Casimir bounds for spins 5/2 on a polyhedron of 10 triangles and 4 quadrilaterals

All 11 sites have spin s = 5/2. H = Σ J Sᵢ·Sⱼ over 23 bonds:
J = 2 on 1–3, 1–8, 2–3, 2–8, 3–4, 3–5, 4–5, 4–10, 5–10, 7–8, 7–9, 7–10, 8–9, 9–10
J = 1 on 1–2, 1–6, 2–11, 4–11, 5–6, 6–7, 6–10, 9–11, 10–11
Bound E₀, the lowest of its 3.6×10⁸ energies, by splitting H into solvable pieces.

Bounds, including those in the coupled state's steps, are rounded outwards (lower ones down, upper ones up). Gaps, the slack and its shares come from the printed numbers.

If H is a sum of pieces, E₀ is at least the sum of their lowest eigenvalues. S(A) sums the spins on the sites A, so S(A)² = Σ s(s+1) + 2Σ Sᵢ·Sⱼ. Two such spins of sizes a and b, coupled to c (written a ⊗ b → c), have S(A)·S(B) = [c(c+1) − a(a+1) − b(b+1)]/2. Images are under the 4 symmetries generated by (1 2)(4 5)(6 11)(7 9) and (1 2)(3 8)(4 7)(5 9)(6 11).

Minimizing each bond, E₀ ≥ −9×(5/2)×(5/2 + 1) − 14×2×(5/2)×(5/2 + 1) = −323.75. That would need S₁₀·S(4,5,6,7,9,11) = −6×8.75 = −52.5, below its minimum −40.

A star is a site with some of its neighbours. A linear program shares the couplings among stars:
  S₁₀·S(4,5,6,7,9,11) ≥ −(5/2)×(15 + 1) = −40
  0.5 S₁·S(2,3,6,8) ≥ −0.5×(5/2)×(10 + 1) = −13.75; likewise S₂·S(1,3,8,11)
  S₃·S(1,2,4,5) ≥ −(5/2)×(10 + 1) = −27.5; likewise S₈·S(1,2,7,9)
  S₄·S(3,5,10,11) ≥ −(5/2)×(10 + 1) = −27.5; likewise S₅·S(3,4,6,10), S₇·S(6,8,9,10) and S₉·S(7,8,10,11)
  0.5 S₁·S(3,6,8) ≥ −0.5×(5/2)×(15/2 + 1) = −10.625; likewise S₂·S(3,8,11)
Pairs in several pieces get their full J: 2×0.5 = 1 on 1–2, 1–6; 1 + 2×0.5 = 2 on 1–3; 2×1 = 2 on 3–4, 4–5, 4–10 (and pairs equivalent by symmetry). So E₀ ≥ −40 − 2×13.75 − 2×27.5 − 4×27.5 − 2×10.625 = −253.75. No weights do better: ⟨Sᵢ·Sⱼ⟩ = −6.25 on 1–2, 1–6, 2–11, 3–4, 3–5, 4–10, 4–11, 5–6, 5–10, 6–7, 7–8, 7–10, 8–9, 9–10, 9–11; −7.5 on 1–3, 1–8, 2–3, 2–8, 6–10, 10–11; −8.75 on 4–5, 7–9 obeys all such inequalities at this energy. But it makes S(1,2,3)² = 26.25 + 2×(−6.25 − 2×7.5) = −16.25, below its minimum 0.75.

Adding triangles:
  S₃·S(1,2,4,5) ≥ −(5/2)×(10 + 1) = −27.5; likewise S₈·S(1,2,7,9)
  0.5 S₁₀·S(4,5,7,9) ≥ −0.5×(5/2)×(10 + 1) = −13.75
  0.5 S₁·S(3,6,8) ≥ −0.5×(5/2)×(15/2 + 1) = −10.625; likewise S₂·S(3,8,11)
  0.5 S₆·S(1,5,7) ≥ −0.5×(5/2)×(15/2 + 1) = −10.625; likewise S₁₁·S(2,4,9)
  0.25 S(1,2,3)² ≥ 0.25×(1/2)×(3/2) = 0.1875; likewise S(1,2,8)²
  0.5 S(3,4,5)² ≥ 0.5×(1/2)×(3/2) = 0.375; likewise S(7,8,9)²
  0.5 S(4,5,10)² ≥ 0.5×(1/2)×(3/2) = 0.375; likewise S(7,9,10)²
  0.25 S(4,10,11)² ≥ 0.25×(1/2)×(3/2) = 0.1875; likewise S(5,6,10)², S(6,7,10)² and S(9,10,11)²
Pairs in several pieces get their full J: 2×0.5 = 1 on 1–2, 1–6, 4–11, 6–10; 1 + 2×0.5 = 2 on 1–3, 4–10; 2×1 = 2 on 3–4, 4–5 (and pairs equivalent by symmetry). Subtract the squares' s(s+1) terms, 10.5×8.75 = 91.875. So E₀ ≥ −2×27.5 − 13.75 − 2×10.625 − 2×10.625 + 2×0.1875 + 2×0.375 + 2×0.375 + 4×0.1875 − 91.875 = −200.5. Bicliques such as S(1,2)·S(3,8) gain nothing.

S(A)², S(B)² and S(A)·S(B) commute, so mixed pieces are solvable too, bonded or not:
  2 S₃·S(1,2,4,5) + (5/18) S(1,2,4,5)² is least at 5/2 ⊗ 9 → 13/2: 2×(−25) + (5/18)×90 = −25 [2 images]
  (2/3) S(4,6)·S(5,10) + (2/3) S(5,10)² is least at 5 ⊗ 3 → 2: (2/3)×(−18) + (2/3)×12 = −4 [4 images]
  −(1/9) S₁·S₂ ≥ −(1/9)×(5/2)×(5/2) = −25/36
  −(5/9) S₁·S₄ ≥ −(5/9)×(5/2)×(5/2) = −125/36; likewise S₁·S₉, S₂·S₅ and S₂·S₇
  −(5/9) S₁·S₅ ≥ −(5/9)×(5/2)×(5/2) = −125/36; likewise S₁·S₇, S₂·S₄ and S₂·S₉
  S₁·S₆ ≥ −(5/2)×(5/2 + 1) = −35/4; likewise S₂·S₁₁
  (1/9) S₄·S₅ ≥ −(1/9)×(5/2)×(5/2 + 1) = −35/36; likewise S₇·S₉
  (1/3) S₄·S₁₁ ≥ −(1/3)×(5/2)×(5/2 + 1) = −35/12; likewise S₅·S₆, S₆·S₇ and S₉·S₁₁
  −(1/3) S₆·S₁₀ ≥ −(1/3)×(5/2)×(5/2) = −25/12; likewise S₁₀·S₁₁
Pairs in several pieces get their full J: 2×5/9 − 1/9 = 1 on 1–2; 5/9 − 5/9 = 0 on 1–4, 1–5; 2×2/3 + 5/9 + 1/9 = 2 on 4–5; 4/3 + 2/3 = 2 on 4–10; 2/3 + 1/3 = 1 on 4–11; 2×2/3 − 1/3 = 1 on 6–10 (and pairs equivalent by symmetry). Subtract the squares' s(s+1) terms, (68/9)×(35/4) = 595/9. So E₀ ≥ −2×25 − 4×4 − 25/36 − 4×125/36 − 4×125/36 − 2×35/4 − 2×35/36 − 4×35/12 − 2×25/12 − 595/9 = −7051/36.

Any state's mean energy bounds E₀ from above. A collinear state with 3, 6, 8, 10, 11 down frustrates 1–2, 4–5, 6–10, 7–9, 10–11 and gives −12×12.5 − 6×6.25 + 3×6.25 + 2×12.5 = −143.75. In a coupled state Sᵢ acts as gᵢS(A) (projection theorem), with g = 1 at first. Joining A to B adds the energy K times the product S(A)·S(B), where K = Σ J gᵢgⱼ over the bonds between them:
  Align S(1,5,7) to 15/2: g = 1/3.
  Align S(2,4,9) to 15/2: g = 1/3.
  Align S(3,8,10) to 15/2: g = 1/3.
  S(1,5,7) with S₆, 15/2 ⊗ 5/2 → 5: product (30 − 63.75 − 8.75)/2 = −21.25, K = 3×1×(1/3) = 1, energy −21.25; g scales by (63.75 − 21.25)/30 = 17/12 and −5/12.
  S(2,4,9) with S₁₁, 15/2 ⊗ 5/2 → 5: product (30 − 63.75 − 8.75)/2 = −21.25, K = 3×1×(1/3) = 1, energy −21.25; g scales by (63.75 − 21.25)/30 = 17/12 and −5/12.
  S(1,5,6,7) with S(2,4,9,11), 5 ⊗ 5 → 10: product (110 − 30 − 30)/2 = 25, K = 1×(17/36)×(17/36) + 2×2×(17/36)×(17/36) = 1445/1296, energy < 27.875; g scales by 1/2 and 1/2.
  S(1,2,4,5,6,7,9,11) with S(3,8,10), 10 ⊗ 15/2 → 5/2: product (8.75 − 110 − 63.75)/2 = −82.5, K = 12×2×(17/72)×(1/3) + 2×1×(−5/24)×(1/3) = 1.75, energy −144.375.
So E₀ ≤ −2×21.25 + 27.875 − 144.375 = −159.00, with S = 5/2.

method | certified E₀ | relative gap to −162.82
23 bonds | ≥ −323.75 | 98.8%
+ 167 stars | ≥ −253.75 | 56%
+ 10 triangles | ≥ −200.50 | 23%
+ 13 bicliques | ≥ −200.50 | 23%
25 pieces as above | ≥ −195.87 | 20%
best mixed pieces found on pairs, ≤ 6 connected sites, stars or bicliques (0.2 s) | ≥ −169.54 | 4.1%
SDP, ⟨O†O⟩ ≥ 0 for O linear in the spins (20 moments, <0.1 s) | ≥ −201.42 | 24%
SDP, O quadratic (456 moments, 0.6 s) | ≥ −163.54 | 0.44%
collinear | ≤ −143.75 | 12%
coupled | ≤ −159.00 | 2.3%
matrix-product state (80 multiplets kept, S = 5/2, 5 s) | ≤ −162.82 | 0

Uncertified ⟨Sᵢ·Sⱼ⟩, averaged over images, in the matrix-product state (coupled state in brackets): 5.81 (5.57) on 1–2, −6.70 (−6.49) on 1–3, −6.71 (−7.08) on 1–6, −6.46 (−6.49) on 3–4, 4.95 (5.57) on 4–5, −6.49 (−6.49) on 4–10, −7.09 (−7.08) on 4–11, 5.32 (5.73) on 6–10. The last split's slack, −162.82 + 195.87 = 33.05, divides among its pieces by how far their means in that state (from unrounded correlations) exceed their minima:
piece | mean | minimum | share with images
(2/3) S(4,6)·S(5,10) + (2/3) S(5,10)² | 0.8 | −4 | 58%
S₁·S₆ | −6.7 | −8.75 | 12%
(1/9) S₄·S₅ | 0.55 | −35/36 | 9%
(1/3) S₄·S₁₁ | −2.36 | −35/12 | 7%
−(5/9) S₁·S₄ | −2.93 | −125/36 | 7%
2 S₃·S(1,2,4,5) + (5/18) S(1,2,4,5)² | −24.41 | −25 | 4%
−(1/3) S₆·S₁₀ | −1.77 | −25/12 | 2%
−(5/9) S₁·S₅ | −3.34 | −125/36 | 2%
−(1/9) S₁·S₂ | −0.65 | −25/36 | <0.5%
Rounding makes the shares total 101%.